Exactly solvable pieces for the spin-1 Heisenberg model on a modulated face-centred cubic lattice, J = (3/4, 3/4, 1, 1/2)

Spins 1 sit on an infinite face-centred cubic lattice with a periodic pattern of couplings. Its 3D cell has two sites (A, B), and B(−1,0,0) is B shifted by (−1,0,0) cells. Each cell's twelve bonds form four symmetry classes:
class 1, J₁ = 3/4: A–B, A–B(−1,0,0), A–B(0,−1,0), A–B(−1,−1,0) (making sheets)
class 2, J₂ = 3/4: A–A(1,0,0), A–A(0,1,0) (making sheets)
class 3, J₃ = 1: A–B(0,0,−1), A–B(−1,0,−1), A–B(0,−1,−1), A–B(−1,−1,−1) (making sheets)
class 4, J₄ = 1/2: B–B(1,0,0), B–B(0,1,0) (making sheets)
H = Σ J Sᵢ·Sⱼ counts each bond once, with ħ = 1. Bound the ground-state energy per site, e.

Decimal bounds are rounded outwards (lower ones down, upper ones up). Gaps and percentages come from the printed numbers.

Let cₖ be the mean of ⟨S·S⟩ over class k. The classes have 2, 1, 2 and 1 bonds per site, so e = (3/2)c₁ + (3/4)c₂ + 2c₃ + (1/2)c₄. An operator inequality on a small piece, averaged over its symmetry copies, constrains c₁, c₂, c₃ and c₄ in any state. Minimizing e under such constraints gives a lower bound. A piece's sites are numbered as listed, and a sum of spins shares its letter with its quantum number.

Single bonds allow −2 ≤ c₁, c₂, c₃, c₄ ≤ 1, so e ≥ −19/2, with the optimum c = (−2, −2, −2, −2).

Stars.
(a) On the eight-arm star {A, B, B(−1,0,0), B(0,−1,0), B(0,0,−1), B(−1,−1,0), B(−1,0,−1), B(0,−1,−1), B(−1,−1,−1)}, K = S₂+…+S₉ and T = S₁+K give S₁·K = (1/2)T(T+1) − (1/2)K(K+1) − 1, with minimum −9 at (K, T) = (8, 7) (next −8 at (7, 6), then −7 at (6, 5)). Its bonds 1–2, 1–3, 1–4, 1–6 (class 1) and 1–5, 1–7, 1–8, 1–9 (class 3) give 4c₁ + 4c₃ ≥ −9, which the last optimum's −16 violates.
(b) The eight-arm star {B, A(0,0,1), B(1,0,0), B(−1,0,0), B(0,1,0), B(0,−1,0), A(1,0,1), A(0,1,1), A(1,1,1)} has the levels of (a). Its bonds 1–2, 1–7, 1–8, 1–9 (class 3) and 1–3, 1–4, 1–5, 1–6 (class 4) give 4c₃ + 4c₄ ≥ −9, which the last optimum's −16 violates.
(c) On the twelve-arm star {A, B, A(1,0,0), A(−1,0,0), A(0,1,0), A(0,−1,0), B(−1,0,0), B(0,−1,0), B(0,0,−1), B(−1,−1,0), B(−1,0,−1), B(0,−1,−1), B(−1,−1,−1)}, K = S₂+…+S₁₃ and T = S₁+K give S₁·K = (1/2)T(T+1) − (1/2)K(K+1) − 1, with minimum −13 at (K, T) = (12, 11) (next −12 at (11, 10), then −11 at (10, 9)). Its four class-1, four class-2 and four class-3 bonds give 4c₁ + 4c₂ + 4c₃ ≥ −13, which the last optimum's −24 violates.
By (a), (b) and (c), e = (3/16)(4c₁ + 4c₃) + (1/8)(4c₃ + 4c₄) + (3/16)(4c₁ + 4c₂ + 4c₃) ≥ −27/16 − 9/8 − 39/16 = −21/4, now at c = (−1, −1, −5/4, −1).

Simplices.
(d) On the tetrahedron {A, A(0,1,0), B(0,0,−1), B(−1,0,−1)}, T = S₁+S₂+S₃+S₄ gives S₁·S₂ + S₁·S₃ + S₁·S₄ + S₂·S₃ + S₂·S₄ + S₃·S₄ = (1/2)T(T+1) − 4, with minimum −4 at T = 0 (next −3 at 1, then −1 at 2). Its bonds 1–2 (class 2), 1–3, 1–4, 2–3, 2–4 (class 3) and 3–4 (class 4) give c₂ + 4c₃ + c₄ ≥ −4, which the last optimum's −7 violates.
(e) The tetrahedron {A, B, A(1,0,0), B(0,−1,0)} has the levels of (d). Its bonds 1–2, 1–4, 2–3, 3–4 (class 1), 1–3 (class 2) and 2–4 (class 4) give 4c₁ + c₂ + c₄ ≥ −4, which the last optimum's −6 violates.
By c₄ ≤ 1, (a), (d) and (e), e = (1/4)(−c₄) + (1/16)(4c₁ + 4c₃) + (7/16)(c₂ + 4c₃ + c₄) + (5/16)(4c₁ + c₂ + c₄) ≥ −1/4 − 9/16 − 7/4 − 5/4 = −61/16, now at c = (−9/8, −1/2, −9/8, 1).

Complete multipartite pieces gain nothing, as c = (−9/8, −1/2, −9/8, 1) still satisfies all 25 inequalities kept for these pieces, which aren't listed here.

Pieces with weighted inner bonds.
(f) On the bow tie {B, A(0,0,1), A(0,1,1), A(1,0,1), A(1,1,1)}, K = S₂+S₃, L = S₄+S₅, M = K+L and T = S₁+M give 2S₁·M + S₄·S₅ + S₂·S₃ = T(T+1) − M(M+1) + (1/2)L(L+1) + (1/2)K(K+1) − 6, with minimum −8 at (K, L, M, T) = (1, 1, 2, 1), (1, 2, 3, 2) and (2, 2, 4, 3) (next −7 at (0, 1, 1, 0) and (0, 2, 2, 1)), up to swapping like groups of sites. Its bonds 2–3, 4–5 (class 2) and 1–2, 1–3, 1–4, 1–5 (class 3), counted with their weights, give 2c₂ + 8c₃ ≥ −8, which the last optimum's −10 violates.
(g) On the 6-site piece {A, A(1,0,0), B, B(0,−1,0), B(0,0,−1), B(0,−1,−1)}, K = S₁+S₂, L = S₃+S₄, M = S₅+S₆, N = L+M and T = K+N give 3K·N + 3S₅·S₆ + 3S₃·S₄ + 4S₁·S₂ = (3/2)T(T+1) − (3/2)N(N+1) + (3/2)M(M+1) + (3/2)L(L+1) + (1/2)K(K+1) − 20, with minimum −20 at (K, L, M, N, T) = (0, 0, 0, 0, 0), (2, 1, 1, 2, 0), (2, 1, 2, 3, 1) and (2, 2, 2, 4, 2) (next −19 at (1, 0, 1, 1, 0) and (1, 1, 1, 2, 1)), up to swapping like groups of sites. Its four class-1, one class-2, four class-3 and two class-4 bonds, counted with their weights, give 12c₁ + 4c₂ + 12c₃ + 6c₄ ≥ −20, which the last optimum's −23 violates.
(h) The 6-site piece {B, B(1,0,0), A(1,0,0), A(1,1,0), A(1,0,1), A(1,1,1)} has the levels of (g). Its four class-1, two class-2, four class-3 and one class-4 bonds, counted with their weights, give 12c₁ + 6c₂ + 12c₃ + 4c₄ ≥ −20, which the last optimum's −26 violates.
(i) On the four-triangle windmill {B, A, A(0,1,0), A(1,0,0), A(1,1,0), A(0,0,1), A(0,1,1), A(1,0,1), A(1,1,1)}, K = S₂+S₃, L = S₄+S₅, M = S₆+S₇, N = S₈+S₉, P = K+L+M+N and T = S₁+P give 2S₁·P + S₈·S₉ + S₆·S₇ + S₄·S₅ + S₂·S₃ = T(T+1) − P(P+1) + (1/2)N(N+1) + (1/2)M(M+1) + (1/2)L(L+1) + (1/2)K(K+1) − 10, with minimum −14 at (K, L, M, N, P, T) = (1, 1, 1, 1, 4, 3), (1, 1, 1, 2, 5, 4), (1, 1, 2, 2, 6, 5), (1, 2, 2, 2, 7, 6) and (2, 2, 2, 2, 8, 7) (next −13), up to swapping like groups of sites. Its four class-1, four class-2 and four class-3 bonds, counted with their weights, give 8c₁ + 4c₂ + 8c₃ ≥ −14, which the last optimum's −20 violates.
By (f), (g), (h) and (i), e = (1/16)(2c₂ + 8c₃) + (1/16)(12c₁ + 4c₂ + 12c₃ + 6c₄) + (1/32)(12c₁ + 6c₂ + 12c₃ + 4c₄) + (3/64)(8c₁ + 4c₂ + 8c₃) ≥ −1/2 − 5/4 − 5/8 − 21/32 = −97/32, now at c = (−13/16, 1/4, −17/16, 1/4).

Trial states give upper bounds.
Put B down and A up in every cell. Then 4 of 4, 0 of 2, 4 of 4 and 0 of 2 bonds are antiparallel, so c = (−1, 1, −1, 1) and e ≤ −9/4 = −2.25.
On each antiparallel bond, with i up and j down, now apply exp(−2iθ SˣᵢSʸⱼ), and write s = sin θ, u = cos θ. These gates commute, and a partner of spin S shortens a site's mean spin by u^(2S). Summing 2S over a site's partners gives m = 16. With g = uᵐ⁻¹, a gated bond's ⟨S·S⟩ is multiplied by gᵢgⱼ + s(gᵢ + gⱼ), and any other's by u^(2S) for each partner that its ends don't share:
  c₁ = −u³⁰ − 2su¹⁵
  c₂ = u¹⁶
  c₃ = −u³⁰ − 2su¹⁵
  c₄ = u¹⁶
At s = 0.08, c ≈ (−1.060662, 0.949932, −1.060662, 0.949932) and e ≤ −2.5249.

Each row keeps the pieces above it, except in the last column. Gaps run from the exact fractions above to the −2.5249 of the gated state, relative to its magnitude.
pieces added | inequalities kept for these pieces (the strongest for each left side) | e ≥ | gap | e ≥ from these and single bonds
single bonds | 8 | −9.5000 | 276% | −9.5000
stars | 37 | −5.2500 | 108% | −5.2500
simplices | 6 | −3.8125 | 51% | −4.0000
complete multipartite pieces | 25 | −3.8125 | 51% | −5.9375
pieces with weighted inner bonds | 648 | −3.0313 | 20% | −3.0313
The last column also rests on:
  4c₁ + 2c₂ + 2c₄ ≥ −10, from equal weights on the complete bipartite graph of 2 + 4 sites {A, B, A(1,0,0), A(0,1,0), B(−1,0,0), B(0,−1,0)}
  4c₁ + 4c₃ ≥ −10, from equal weights on the complete bipartite graph of 2 + 4 sites {A, A(1,0,0), B, B(0,−1,0), B(0,0,−1), B(0,−1,−1)}
  2c₂ + 4c₃ + 2c₄ ≥ −10, from equal weights on the complete bipartite graph of 2 + 4 sites {A, B(0,0,−1), A(1,0,0), A(0,1,0), B(−1,0,−1), B(0,−1,−1)}
  2c₁ + 4c₂ + 2c₃ ≥ −10, from equal weights on the complete bipartite graph of 2 + 4 sites {A, A(1,1,0), B, A(1,0,0), A(0,1,0), B(0,0,−1)}
  for simplices, e = (1/8)(−c₂) + (3/8)(−c₄) + (1/2)(c₂ + 4c₃ + c₄) + (3/8)(4c₁ + c₂ + c₄) ≥ −1/8 − 3/8 − 2 − 3/2 = −4
  for complete multipartite pieces, e = (1/16)(4c₁ + 2c₂ + 2c₄) + (9/32)(4c₁ + 4c₃) + (3/16)(2c₂ + 4c₃ + 2c₄) + (1/16)(2c₁ + 4c₂ + 2c₃) ≥ −5/8 − 45/16 − 15/8 − 5/8 = −95/16
Of the inequalities kept in all rows together, 703 aren't printed above, as no bound in the table needs them.

So −3.0313 ≤ e ≤ −2.5249. The gated state leaves slack 1.4146 in (f), 4.0434 in (g), 4.0434 in (h) and 0.8291 in (i). Multiplied by 1/16, 1/16, 1/32 and 3/64, that is 17%, 50%, 25% and 8% of the gap of 0.5064. With e ≤ −2.5249, single bonds and the lettered inequalities force −1.491 ≤ c₁ ≤ −0.016; −1.250 ≤ c₃ ≤ −0.049; c₄ ≥ −1.901.